Ground-state bootstrap of a triangle of quartic oscillators with a tail

On the whole of ℝ⁴, with ħ = 1, H = 0.5p_x² + 0.5p_y² + 0.5p_z² + 0.25p_w² + V and
  V = (x² + y² + z² + w²) + 0.25(x⁴ + y⁴ + z⁴ + w⁴) + 0.25(xy + xz + yz + zw).
Bound the ground energy E₀ on both sides.

Bounds, including derived ones, are rounded outwards (lower ones down, upper ones up). Widths and growth factors come from the printed numbers, and keep two significant digits.

Expanded, V = 0.25x⁴ + 0.25y⁴ + 0.25z⁴ + 0.25w⁴ + x² + 0.25xy + 0.25xz + y² + 0.25yz + z² + 0.25zw + w². The ground state is invariant under (x, y, z, w) → (−x, −y, −z, −w) and (x, y) → (y, x). The partial derivatives of V are
  V_x = x³ + 2x + 0.25y + 0.25z
  V_y = y³ + 0.25x + 2y + 0.25z
  V_z = z³ + 0.25x + 0.25y + 2z + 0.25w
  V_w = w³ + 0.25z + 2w
Stationarity, ⟨[H, O]⟩ = 0, gives
  O = xp_x: ⟨p_x²⟩ = ⟨x⁴⟩ + 2⟨x²⟩ + 0.25⟨xy⟩ + 0.25⟨xz⟩
  O = zp_z: ⟨p_z²⟩ = ⟨z⁴⟩ + 0.25⟨xz⟩ + 0.25⟨yz⟩ + 2⟨z²⟩ + 0.25⟨zw⟩
  O = wp_w: ⟨p_w²⟩ = 2⟨w⁴⟩ + 0.5⟨zw⟩ + 4⟨w²⟩
  O = xp_z − zp_x: −⟨x³z⟩ + ⟨xz³⟩ + 0.25⟨x²⟩ + 0.25⟨xy⟩ + 0.25⟨xw⟩ − 0.25⟨yz⟩ − 0.25⟨z²⟩ = 0
  O = 0.5xp_w − wp_x: −⟨x³w⟩ + 0.5⟨xw³⟩ + 0.125⟨xz⟩ − ⟨xw⟩ − 0.25⟨yw⟩ − 0.25⟨zw⟩ = 0
  O = yp_z − zp_y: −⟨y³z⟩ + ⟨yz³⟩ + 0.25⟨xy⟩ − 0.25⟨xz⟩ + 0.25⟨y²⟩ + 0.25⟨yw⟩ − 0.25⟨z²⟩ = 0
So E₀ = ⟨ε⟩, with ε = 0.75x⁴ + 0.75y⁴ + 0.75z⁴ + 0.75w⁴ + 2x² + 0.5xy + 0.5xz + 2y² + 0.5yz + 2z² + 0.5zw + 2w².

Every state has ⟨O†O⟩ ≥ 0, and the ground state also has ⟨O†[H, O]⟩ ≥ 0, as O cannot lower its energy. For O = ∂_x + W, with a polynomial W, these are ⟨P⟩ ≥ 0 and ⟨N⟩ ≥ 0, where
  P = xV_x + W² − W_x, N = ½V_xx − 2WV_x + 0.5W_x² + 0.5W_y² + 0.5W_z² + 0.25W_w², and likewise in the other variables, with their own ⟨p²⟩ from above as the first term of P.

From below:
  O = ∂_x + 1.5x + 0.08y + 0.08z: P₁ = x⁴ + 4.25x² + 0.49xy + 0.49xz + 0.0064y² + 0.0128yz + 0.0064z² − 1.5
  O = ∂_y + 0.08x + 1.5y + 0.08z: P₂ = y⁴ + 0.0064x² + 0.49xy + 0.0128xz + 4.25y² + 0.49yz + 0.0064z² − 1.5
  O = ∂_z + 0.08x + 0.08y + 1.5z + 0.1w: P₃ = z⁴ + 0.0064x² + 0.0128xy + 0.49xz + 0.016xw + 0.0064y² + 0.49yz + 0.016yw + 4.25z² + 0.55zw + 0.01w² − 1.5
  O = ∂_w + 0.1z + 2.1w: P₄ = 2w⁴ + 0.01z² + 0.92zw + 8.41w² − 2.1
  ε − 0.5P₁ − 0.5P₂ − 0.5P₃ − 0.25P₄ = 0.25x⁴ + 0.25y⁴ + 0.25z⁴ + 0.25w⁴ − 0.1314x² + 0.0036xy + 0.0036xz − 0.008xw − 0.1314y² + 0.0036yz − 0.008yw − 0.1339z² − 0.005zw − 0.1075w² + 2.775
This is 2.7 plus a sum of squares, whose exact Gram matrix has size 11.
Hence E₀ ≥ 2.7.

From above:
  O = ∂_x + 1.8x: N₅ = −3.6x⁴ − 5.7x² − 0.9xy − 0.9xz + 2.62
  O = ∂_y + 1.8y: N₆ = −3.6y⁴ − 0.9xy − 5.7y² − 0.9yz + 2.62
  O = ∂_z + 1.8z: N₇ = −3.6z⁴ − 0.9xz − 0.9yz − 5.7z² − 0.9zw + 2.62
  O = ∂_w + 2.4w: N₈ = −4.8w⁴ − 1.2zw − 8.1w² + 2.44
  −ε − 0.31N₅ − 0.31N₆ − 0.3N₇ − 0.23N₈ = 0.366x⁴ + 0.366y⁴ + 0.33z⁴ + 0.354w⁴ − 0.233x² + 0.058xy + 0.049xz − 0.233y² + 0.049yz − 0.29z² + 0.046zw − 0.137w² − 2.9716
This is −3.17 plus a sum of squares, whose exact Gram matrix has size 9.
Hence E₀ ≤ 3.17.

Give weight 1 to x, y, z and w and weight 2 to each momentum. Both conditions, for all O up to a total weight, and stationarity, for products of two such O, form a semidefinite program in the moments. Its least and greatest ⟨H⟩ bound E₀, and its duals are checked exactly. The width between the bounds is relative to the zero-point energy, E₀ − min V ≈ 2.88.

constraints | free moments | lower | upper | width | seconds
⟨V⟩ with position moments only | 29 | −0.0001 | none | — | 0.04
weight 2, without ⟨O†[H, O]⟩ ≥ 0 | 26 | 2.71 | none | — | 0.05
weight 2 (19 operators) | 26 | 2.71 | 3.12 | 0.14 | 0.08
weight 3 (55 operators) | 88 | 2.88098 | 2.8885 | 0.0026 | 0.8
weight 4 (140 operators) | 228 | 2.88132344 | 2.881356 | 1.1×10⁻⁵ | 15

Trial states give E₀ ≤ 2.8875 (Hartree product) and E₀ ≤ 2.88132407 (15 oscillator states a variable). The bootstrap's upper bound passes the first at weight 4.

With constraints left out at weight 3, each bound's distance from the opposite end of the best interval, [2.88132344, 2.88132407], grows by the factor in brackets:

restriction | lower | upper
momenta appear in no product | 2.8794 (×5.6) | 3.11 (×32)
no O above weight 2 mixes variables | 2.88092 (×1.2) | 2.8888 (×1.0)
⟨O†O⟩ only without momenta | 1.78 (×3200) | 3.12 (×33)
no O of weight 3 acts on z | 2.833 (×140) | 2.953 (×10)
no O of weight 3 acts on w | 2.855 (×77) | 2.921 (×5.5)

The same constraints bound other means. The further columns are uncertified.

mean of | certified at weight 3 | a loose optimum at weight 2, without ⟨O†[H, O]⟩ ≥ 0 | Hartree product state
x² | [0.2958, 0.2982] | 0.3302 | 0.30
z² | [0.2964, 0.2989] | 0.33 | 0.30
w² | [0.2178, 0.2190] | 0.24 | 0.22
xy | [−0.0130, −0.0114] | −0.016 | 0 within 10⁻⁴
zw | [−0.01200, −0.01101] | −0.015 | 0 within 10⁻⁴
yw | [0.00037, 0.00113] | 0.0012 | 0 within 10⁻⁴
x⁴ | [0.2544, 0.2626] | 0.1090 | 0.25
p_x² | [0.8445, 0.8483] | 0.76 | 0.85

The loose optimum has ⟨x⁴⟩/⟨x²⟩² = 1.00, as if |x| took a single value, while the true ratio is in [2.86, 3.01]. The covariance of x and y is in [−0.0130, −0.0114], so they are anticorrelated. The variance of x is at least 0.295, so the dipole sum rule makes its polarizability at least 4 × 0.295² ≥ 0.348.